A two-dimensional exciton near a dielectric interface

At the distance d = 0.5 begins a medium with 9 times the permittivity, so v = 1/r − 0.8/√(r² + 1). In excitonic units the relative motion in the continuum plane has H = −½∇² + V, with V = −v. Enclose E, the lowest level with angular momentum m = 3.

Bounds are rounded outwards (lower ones down, upper ones up), and coefficients so as to raise the parabola. Gaps and percentages come from the printed numbers.

On radial functions, with measure r dr, H = −½(d²/dr² + (1/r)d/dr) + 4.5/r² + V. Near 0, v ≈ 1/r − 0.8, and far out v ≈ 0.2/r + 0.4/r³. Since V ≥ −1/r, the Coulomb level with no nodes, n = 7/2, gives E ≥ −1²/(2·3.5²) = −2/49. V is concave in r², so it lies below the parabola −0.003705 + 0.0000001884r² that touches at r = 81. Its frequency is ω = √0.0000003768, so E ≤ −0.003705 + 4ω ≤ −0.001249.

The positive function ψ = r³ (r + 0.4)^(−0.124) exp(−0.06r) has
  Hψ/ψ = V − 0.0018 + 1.295/r − 1.09244/(r + 0.4) − 0.069688/(r + 0.4)².
Interval arithmetic shows that this exceeds −0.00181 everywhere, so by Barta's theorem E does too.
Some values, each from the unrounded v:
r | r·v | V | parabola | Hψ/ψ
2 | 0.284 | −0.142 | −0.00370 | 0.0362
7 | 0.208 | −0.0297 | −0.00370 | 0.00458
20 | 0.201 | −0.0100 | −0.00363 | −8.18e-4
30 | 0.200 | −0.00668 | −0.00354 | −0.00133
50 | 0.200 | −0.00400 | −0.00323 | −0.00161
70 | 0.200 | −0.00286 | −0.00278 | −0.00169
100 | 0.200 | −0.00200 | −0.00182 | −0.00174
200 | 0.200 | −0.00100 | 0.00383 | −0.00178
300 | 0.200 | −6.67e-4 | 0.0133 | −0.00179

Temple's E ≥ ⟨H⟩ − variance/(ρ − ⟨H⟩) needs a floor ρ under all but one level of m = 3. Counting nodes in a staircase below V gives ρ = −0.001015. The trial φ = r³ (1 − (309/1400)r)exp(−0.065r) has Hφ = r³ (10783/70000 + (52221/112000000)r)exp(−0.065r) + (V + 1/r)φ, so ⟨H⟩ ≈ 0.001252 − 0.002841 = −0.001589, the first term being kinetic, with variance 9.95e-8. Subtracting 9.95e-8/0.000574 gives E ≥ −0.00177.

Lehmann's and Ritz's bounds from r³ (1 + (α − 2/7)r)exp(−αr), with a geometric sequence of α chosen afresh in each row. The moments (uncertified) are Ritz's, and the variance is that of the mixture with the highest Temple bound. Gaps are relative to the binding at the best upper bound.
functions | first α | ratio | ⟨r⟩ | ⟨v⟩ | variance | lower | upper | gap/binding | seconds, given the α
1 | 0.065 | – | 78.0 | 0.00284 | 9.9e-8 | −0.00177 | −0.00158 | 0.12 | 0.005
2 | 0.046 | 2 | 72.1 | 0.00327 | 9.8e-8 | −0.001670 | −0.001610 | 0.037 | 0.007
3 | 0.064 | 2 | 72.1 | 0.00320 | 2.0e-8 | −0.001662 | −0.001632 | 0.018 | 0.008
5 | 0.06 | 1.5 | 70.1 | 0.00327 | 2.2e-9 | −0.0016386 | −0.0016353 | 0.0020 | 0.007
8 | 0.06 | 1.3 | 69.8 | 0.00328 | 6.3e-11 | −0.001635570 | −0.001635506 | 3.9e-5 | 0.01
12 | 0.05 | 1.3 | 69.8 | 0.00328 | 1.4e-12 | −0.00163550834 | −0.00163550757 | 4.7e-7 | 0.01

So −0.00163550834 ≤ E ≤ −0.00163550757. Half of the variance comes from r < 26 with one function, and from r < 180 with 12. Relative to the binding energy, the earlier lower bounds fall short of the best upper one by 2400% (Coulomb) and 11% (Barta).

Varying d:
d | parabola | lower | upper
0.175 | −0.001248 | −0.0016332 | −0.0016329
0.35 | −0.001249 | −0.0016342 | −0.0016339
0.5 | −0.001249 | −0.0016356 | −0.0016355
0.7 | −0.00125 | −0.0016384 | −0.0016382
1.4 | −0.001254 | −0.0016557 | −0.0016556